Ground-state bootstrap of a double well coupled to two harmonic modes

On the whole of ℝ³, with ħ = 1, H = ½(p_x² + p_y² + p_z²) + V and
  V = 0.25(x² − 1)² + 3(y − x)² + 0.5(z − x²)².
Bound the ground energy E₀ on both sides.

Bounds, including derived ones, are rounded outwards (lower ones down, upper ones up). Widths and growth factors come from the printed numbers, and keep two significant digits.

Expanded, V = 0.75x⁴ − x²z + 2.5x² − 6xy + 3y² + 0.5z² + 0.25. The ground state is invariant under (x, y) → (−x, −y). The partial derivatives of V are
  V_x = 3x³ − 2xz + 5x − 6y
  V_y = −6x + 6y
  V_z = −x² + z
Stationarity, ⟨[H, O]⟩ = 0, gives
  O = xp_x: ⟨p_x²⟩ = 3⟨x⁴⟩ − 2⟨x²z⟩ + 5⟨x²⟩ − 6⟨xy⟩
  O = yp_y: ⟨p_y²⟩ = −6⟨xy⟩ + 6⟨y²⟩
  O = zp_z: ⟨p_z²⟩ = −⟨x²z⟩ + ⟨z²⟩
  O = p_z: −⟨x²⟩ + ⟨z⟩ = 0
  O = xp_y − yp_x: −3⟨x³y⟩ + 2⟨xyz⟩ − 6⟨x²⟩ + ⟨xy⟩ + 6⟨y²⟩ = 0
So E₀ = ⟨ε⟩, with ε = 2.25x⁴ − 2.5x²z + 5x² − 12xy + 6y² + z² + 0.25.

Every state has ⟨O†O⟩ ≥ 0, and the ground state also has ⟨O†[H, O]⟩ ≥ 0, as O cannot lower its energy. For O = ∂_x + W, with a polynomial W, these are ⟨P⟩ ≥ 0 and ⟨N⟩ ≥ 0, where
  P = xV_x + W² − W_x, N = ½V_xx − 2WV_x + 0.5|∇W|², and likewise in the other variables.

From below:
  O = ∂_x + 1.9x − 1.6y: P₁ = 3x⁴ − 2x²z + 8.61x² − 12.08xy + 2.56y² − 1.9
  O = ∂_y − 1.6x + 1.8y: P₂ = 2.56x² − 11.76xy + 9.24y² − 1.8
  O = ∂_z + z − x²: P₃ = x⁴ − 3x²z + 2z² − 1
  ε − 0.5P₁ − 0.5P₂ − 0.5P₃ = 0.25x⁴ − 0.585x² − 0.08xy + 0.1y² + 2.6
This equals 2.22 + Σ vᵀGv, where the positive pivots of G's Gaussian elimination show that it is a sum of squares:
  v = (x², 1), G = [0.25, −0.3025; −0.3025, 0.38], pivots ≈ 0.25, 0.014
  v = (y, x), G = [0.1, −0.04; −0.04, 0.02], pivots ≈ 0.10, 0.0040
Hence E₀ ≥ 2.22.

Give weight 1 to x and weight 2 to y, z and each momentum. Both conditions, for all O up to a total weight, and stationarity, for products of two such O, form a semidefinite program in the moments. Its least and greatest ⟨H⟩ bound E₀, and its duals are checked exactly. The width between the bounds is relative to the zero-point energy, E₀ − min V ≈ 2.67.

constraints | free moments | lower | upper | width | seconds
⟨V⟩ with position moments only | 7 | 0 | none | — | 0.02
weight 2, without ⟨O†[H, O]⟩ ≥ 0 | 6 | 2.29 | none | — | 0.02
weight 2 (8 operators) | 6 | 2.29 | 3.09 | 0.30 | 0.04
weight 3 (14 operators) | 15 | 2.655 | 2.760 | 0.039 | 0.07
weight 4 (35 operators) | 33 | 2.66892 | 2.66923 | 1.2×10⁻⁴ | 0.3
weight 5 (56 operators) | 71 | 2.6690246 | 2.6690358 | 4.2×10⁻⁶ | 1
weight 6 (112 operators) | 117 | 2.66903092 | 2.66903094 | 7.5×10⁻⁹ | 14

Trial states give E₀ ≤ 3.17 (Hartree product) and E₀ ≤ 2.66903094 (24 oscillator states a variable). The bootstrap's upper bound passes the first at weight 2.

With constraints left out at weight 4, each bound's distance from the opposite end of the best interval, [2.66903092, 2.66903094], grows by the factor in brackets:

restriction | lower | upper
no product of two momenta | 2.6679 (×10) | 2.6717 (×13)
⟨O†O⟩ only without momenta | 1.93 (×6700) | 2.6774 (×42)
⟨O†[H, O]⟩ ≥ 0 only to weight 3, stationarity kept | 2.6597 (×84) | 2.755 (×430)
⟨O†O⟩ only to weight 3 | 2.66807 (×8.7) | 2.6726 (×18)
no O of weight 4 acts on x | 2.6633 (×52) | 2.708 (×200)

The same constraints bound other means. The further columns are uncertified.

mean of | certified at weight 4 | a loose optimum at weight 2, without ⟨O†[H, O]⟩ ≥ 0 | Hartree product state
z | [0.4481, 0.4494] | 1.11 | 0.20
x² | [0.4481, 0.4494] | 1.11 | 0.20
y² | [0.4971, 0.4985] | 1.13 | 0.20
z² | [0.77112, 0.77179] | 1.74 | 0.54
xy | [0.3308, 0.3322] | 0.98 | 0 within 10⁻⁴
y²z² | [0.4976, 0.4993] | not fixed | 0.11
x²z² | [0.4801, 0.4818] | not fixed | 0.11
x⁴ | [0.5107, 0.5119] | 1.24 | 0.11
p_x² | [1.18415, 1.18497] | 0.94 | 1.26

The covariance of x and y is in [0.3308, 0.3322], so they are correlated. O = 0.93x + y + 0.37xz − 0.11x³ has zero mean, ⟨O[H, O]⟩ ≤ 1.0238 and ⟨O²⟩ ≥ 1.7414, so E₁ − E₀ ≤ 0.588 (diagonalization gives 0.564). The variance of z is at least 0.569, so the dipole sum rule makes its polarizability at least 4 × 0.569² ≥ 1.295.